Ground state of 22 particles with the Yukawa repulsion exp(−2r)/r in a 3D harmonic trap

22 identical classical particles move in 3 dimensions, each with the energy U = ρ²/2 at distance ρ from the centre. Each of the 231 pairs adds v = exp(−2r)/r, with r the straight-line distance. Enclose the lowest energy E₀ over all configurations.

Bounds are rounded outwards (lower ones down, upper ones up). Gaps come from the printed bounds.

The tangent in r² at r = 1.58 gives v ≥ 0.082703 − 0.022373r² (rounded outwards). As Σ_pairs r² ≤ 22 Σρ², each particle is left with U − 0.492206ρ² ≥ 0, and E₀ ≥ 19.10.

The best of 600 numerical descents (point group D3h), with its particles grouped by ρ, and with distances and energies from the unrounded positions:
particles | ρ | nearest r | ΣU | Σv within
2 | 0.398 | 0.795 | 0.1582 | 0.2561
20 | 1.24 to 1.37 | 0.97 to 1.05 | 16.7871 | 7.1915
Pairs between rows add 2.5010. The total, verified and rounded up, gives E₀ ≤ 26.894.

Let K(x, x′) = Σ_m K_m(ρ, ρ′) P_m(cos γ), with Legendre polynomials of the angle γ at the centre. If each K_m is a positive semidefinite form in a few functions of ρ, then Σ_ij K, with i = j included, is a sum of squares. Subtracting it and sharing the one-body terms among the pairs gives E₀ ≥ 231 min [v − 2K(x, x′) + W(x) + W(x′)] with W = [U − K(x, x)]/21. With functions adapted to the trial configuration above, a semidefinite program picks K at sampled positions, and the minimum is then bounded rigorously on small cells, and far out by the growth of U. Its dual, the relaxed optimum, is a pair distribution that no configuration need have. The table gives its (uncertified) particle count and mean ρ in zones cut midway between the rows above. Gaps are relative to 22a|v′(a)| = 8.93, with a = 1.00 the median nearest distance.
functions for m = 0, 1, … | relaxed optimum | lower bound | gap | seconds
3 1 1 1 | 1.78 at 0.57, 20.22 at 1.11 | 21.65 | 59% | 6.4
4 2 2 1 1 1 | 1.04 at 0.26, 20.96 at 1.22 | 25.44 | 16% | 8.9
5 3 2 2 2 1 1 | 2.41 at 0.44, 19.59 at 1.29 | 26.509 | 4.3% | 8.7
5 4 3 3 2 2 2 1 1 | 2.27 at 0.44, 19.73 at 1.3 | 26.781 | 1.3% | 7.9
6 5 4 4 3 3 2 2 2 1 1 0 1 | 2.17 at 0.43, 19.83 at 1.3 | 26.795 | 1.1% | 6.7

A harmonic costs nothing on a thin shell where its own sum vanishes. On the trial's largest row, the unrounded angles give Σ_ij P_m(cos γ) = 0, 0.02, 0.05, 0.16, 0.002, 4.25, 14.17, 102.07, 12.94, 2.56, 7.45, 12.66 for m = 1 to 12. Of the best kernel's gap of 0.099 (with shares from unrounded values), 22% is the trial's Σ_ij K, led by m = 6 (14%). Passing from sampled positions to whole cells loses 12%, and the rest is pairs above the minimum.

The number n of particles with ρ < 0.8125 is 2 in the trial and 2.17 in the best kernel's relaxed optimum. Once n is fixed, pairs with two, one or no particles there can have separate minima. For n = 2 a new kernel gives 1 × 0.106478 + 40 × 0.116045 + 190 × 0.11608 ≥ 26.803. One more kernel is made for n = 0 to 1 together and one for n = 3 to 22 together (28 s in all), and each n takes the best bound from any kernel, the earlier ones included:
n | E, at least
0 | 27.003
1 | 26.876
2 | 26.803
3 | 26.818
4 | 26.856
5 to 22 | 26.898
Bounds above 26.894 rule out all but n = 1 to 4 for a ground state. In all, 26.803 ≤ E₀ ≤ 26.894, a gap of 1.0% against the tangent's 87%.